Bounds from closed walks for the Hubbard model on a chain with four-rings, 8-rings and five sites per cell at n = 1

Spin-½ electrons move on an infinite one-dimensional lattice with sites A, B, C, D and E in each cell. Each cell's bonds, with the far end's cell offset in brackets, are of four types:
  α: B–C, D–E, with t = 1
  β: B–E, C–D, with t = 1
  γ: A–C(1), E–A(1), with t = 1
  δ: B–D(1), with t = 2
Coordination numbers are 2 for A, and 3 for B, C, D and E.

  H = −Σ_bonds t T_ij + Σ_sites U d_i,

with T_ij = Σ_σ (c†_iσ c_jσ + h.c.), n_i = n_i↑ + n_i↓ and d_i = n_i↑ n_i↓. Here U = 8. There is n = 1 electron per site, and e is the ground-state energy per site. What do closed walks prove about e and ⟨d⟩?

Bounds are rounded outwards (lower ones down, upper ones up). Gaps come from the printed bounds, as does the percentage after “at least”, which is rounded down.

The Langer–Mattis bound. The lattice is bipartite, so averaging over particle–hole conjugation makes every ⟨n_iσ⟩ = ½. Then b_iσ = (2n_i,−σ − 1)c_iσ has {b, b†} = 1 and ⟨{c, b†}⟩ = 0, so c and b obey Pauli's principle as two orbitals would. Since d = (c†b + b†c)/4 + n_σ/2, H is quadratic in them apart from U/4 per site, and a level ε of the hopping matrix gives the block [[ε, 1], [1, 0]] for each spin. Filling the negative levels gives
  e ≥ 2 − avg √(ε² + 4),
where avg is the mean over that matrix's spectrum. The Fermi sea in a staggered magnetic field ±Δ has ⟨d_i⟩ = ¼ − m_i², m_i being its staggered shift of ⟨n_i↑⟩. With |U|m² ≥ 2Δm − Δ²/|U|,
  e ≤ 2 + Δ²/8 − avg √(ε² + Δ²).

At wave number k the levels solve ε⁵ − 10ε³ + (8 cos k)ε² + (12 − 4 cos 2k)ε − 4 cos k + 4 cos 3k = 0. Let w count the walks of j steps to each site, weighted by the product of their t. Then Σw², averaged over the start, is M_2j = avg ε^2j.
  From A, by j:
    1: 1 on E(−1), C(1). Σw² = 2.
    2: 2 on A; 1 on B(−1), D(−1), B(1), D(1). Σw² = 8.
    3: 4 on E(−1), C(1); 2 on B(−2), C(−1), B, D, E(1), D(2). Σw² = 56.
    4: 10 on B(−1), D(−1), B(1), D(1); 8 on A; 4 on C, E; 2 on A(−2), C(−2), E(−2), A(2), C(2), E(2). Σw² = 520.
    5: 28 on E(−1), B, D, C(1); 24 on B(−2), D(2); 22 on C(−1), E(1); 6 on A(−1), A(1); 4 on D(−2), B(2); 2 on A(−3), E(−3), A(3), C(3). Σw² = 5376.
    6: 106 on B(−1), D(1); 98 on D(−1), B(1); 62 on C, E; 56 on A; 34 on E(−2), C(2); 30 on C(−2), E(2); 24 on A(−2), A(2); 10 on B(−3), D(3); 2 on E(−4), D(−3), B(3), C(4). Σw² = 57984.
  From B (and likewise D), by j:
    1: 2 on D(1); 1 on C, E. Σw² = 6.
    2: 6 on B; 2 on D, C(1), E(1); 1 on A(−1), A(1). Σw² = 50.
    3: 16 on D(1); 9 on C, E; 4 on B(−1), B(1); 2 on A, A(2); 1 on E(−2), C(2). Σw² = 460.
    4: 50 on B; 26 on D; 22 on C(1), E(1); 10 on A(−1), A(1); 9 on D(2); 6 on E(−1); 4 on C(−1); 2 on C(3); 1 on B(−2), D(−2), B(2). Σw² = 4484.
    5: 144 on D(1); 86 on C, E; 62 on B(−1), B(1); 28 on A; 24 on A(2); 20 on C(2); 12 on E(−2), D(−1); 10 on E(2); 4 on A(−2), D(3); 2 on B(−3), C(−2), B(3). Σw² = 45408.
  From C (and likewise E), by j:
    1: 1 on A(−1), B, D. Σw² = 3.
    2: 3 on C; 2 on B(−1), E, D(1); 1 on E(−2). Σw² = 22.
    3: 9 on B, D; 4 on A(−1); 2 on C(−1), E(−1), A(1), C(1), E(1); 1 on B(−2), D(−2). Σw² = 200.
    4: 22 on B(−1), C, D(1); 20 on E; 6 on E(−2), D(−1); 4 on A, B(1); 2 on B(−3), A(−2), C(−2), A(2), C(2). Σw² = 1976.
    5: 86 on B, D; 32 on E(−1); 30 on C(−1), C(1); 28 on A(−1), E(1); 22 on A(1); 20 on B(−2); 12 on D(−2); 10 on D(2); 4 on E(−3); 2 on A(−3), C(−3), B(2), C(3). Σw² = 20344.
Carried on to j = 6, this gives M_2 = (2 + 2 × 6 + 2 × 3)/5 = 4, M_4 = (8 + 2 × 50 + 2 × 22)/5 = 30.4, M_6 = (56 + 2 × 460 + 2 × 200)/5 = 275.2, M_8 = (520 + 2 × 4484 + 2 × 1976)/5 = 2688, M_10 = 27376 and M_12 = 286374.4.

In x = ε², the square root has negative even derivatives and positive odd ones. So Gauss's quadrature overestimates its mean, and Radau's, with an extra node at x = 0, underestimates it.
  One Gauss node, at M_2: e ≥ 2 − √(4 + 4) ≥ −0.8285.
  One Radau node, at M_4/M_2 = 7.6 with weight M_2²/M_4 = 10/19, and Δ = 3.6: 2 + 1.62 − (9/19) × 3.6 − (10/19)√(7.6 + 12.96) gives e ≤ −0.4717.
More nodes are zeros of the orthogonal polynomials P_(j+1) = εP_j − a_j P_(j−1), with a_j = 4, 3.6, 46/15, 196/69, 41555/13524, ≈3.1443. Numbers marked ≈ are rounded from exact fractions, which the later steps use. An equation with ≈ has rounded coefficients, and the nodes solve the exact one. Each sum is of weight × square root, and its bound is certified from unrounded values.
  Gauss, to M_6: 15x² − 160x + 184 = 0 at 1.31117 and 9.35549; 0.66575 × 2.30460 + 0.33425 × 3.65452 ≈ 2.75581, so e ≥ −0.7559.
  Radau, to M_8, Δ = 3.5: 69x² − 932x + 2336 = 0 at 3.32487 and 10.18238; 0.30206 × 3.50000 + 0.45304 × 3.94650 + 0.24490 × 4.73628 ≈ 4.00505, so e ≤ −0.4738.
  Gauss, to M_10: 1764x³ − 29247x² + 117536x − 66488 = 0 at 0.67418, 5.24340 and 10.66234; 0.49704 × 2.16199 + 0.31331 × 3.04030 + 0.18965 × 3.82914 ≈ 2.75335, so e ≥ −0.7534.
  Radau, to M_12, Δ = 3.5: x³ − 19.724x² + 109.1x − 144.14 ≈ 0 at 1.92679, 6.80634 and 10.99108; 0.22307 × 3.50000 + 0.39186 × 3.76521 + 0.23595 × 4.36536 + 0.14912 × 4.82090 ≈ 4.00508, so e ≤ −0.4738.
Walks of 16, 24 or 32 steps give −0.7532 ≤ e ≤ −0.4738, in <0.1 s. By Radau's rule the lower formula is at most −0.7531.

Anderson's bound instead spreads one cell of H − μN over equivalent terms of an operator h on the sites A0 B0 B1 C1 D1 E1 (I) and B0 C0 D0 E0 A1 C2 (II), numbered from 1, and takes its lowest level over all particle numbers. Sites are named by position, so B1 is site B of cell 1. The best weights, at μ = 4, round to
  h on I = −0.52 T_34 − 1.15 T_56 − 0.06 T_36 − 1.65 T_45 − 0.62 T_14 − 2 T_25 + 1.06 d_1 + 2.65 d_2 − 0.17 d_3 + 13.47 d_5 + 9.54 d_4 + 0.8 d_6 − 0.53 n_1 − 1.32 n_2 + 0.08 n_3 − 6.73 n_5 − 4.77 n_4 − 0.4 n_6.
  h on II = −0.02 T_12 − 0.31 T_34 − 0.26 T_14 − 0.03 T_23 − 0.87 T_45 − 0.51 T_56 + 6.94 d_5 − 0.03 d_1 + 0.08 d_3 + 0.01 d_2 + 5.12 d_4 + 0.53 d_6 − 3.47 n_5 + 0.01 n_1 − 0.04 n_3 − 0.01 n_2 − 2.56 n_4 − 0.26 n_6.
With 0, 1, 2, … electrons the lowest levels are about 0.00, −8.27, −13.48, −15.37, −16.12, −16.481, −16.486, −16.490, −16.12, −15.37, −13.48, −8.27, 0.01 on I; 0.00, −4.06, −6.65, −6.94, −7.081, −7.093, −7.096, −7.100, −7.098, −6.96, −6.66, −4.07, −0.01 on II. The proved minima give e ≥ [−16.4904 − 7.1003 + 4 × 5]/5 ≥ −0.7182. A separate certificate, not shown, has less rounded coefficients, and its own minima over all particle numbers give −0.7164.
Below, U varies, and the best bounds' gap is relative to |upper bound|.
U | Langer–Mattis | cluster | upper bound | gap
2 | −1.3234 | −1.4574 | −1.2082 | 9.5%
4 | −1.0702 | −1.1314 | −0.8318 | 29%
8 | −0.7532 | −0.7164 | −0.4738 | 51%
16 | −0.4530 | −0.3770 | −0.2464 | 53%
32 | −0.2431 | −0.1867 | −0.1245 | 50%
The cluster is better at U = 8, 16 and 32. At large U the two formulas tend to −8/|U| and −4/|U|.

At U = 8, a matrix-product state of bond dimension 100 improves the upper bound to −0.5963, so at least 43% of the gap between the two 32-step bounds lies on the upper side. Thus −0.7164 ≤ e ≤ −0.5963. The lower bound comes from the separate certificate for the cluster. Since e is concave in U with slope ⟨d⟩, the chord to U = 16 gives ⟨d⟩ ≥ (−0.3770 + 0.5963)/8 ≥ 0.027, and that to U = 4 gives ⟨d⟩ ≤ (−0.5963 + 1.0702)/4 ≤ 0.119. Uncertified, the lower formula's slope is 0.059, and the best trial state has 0.058.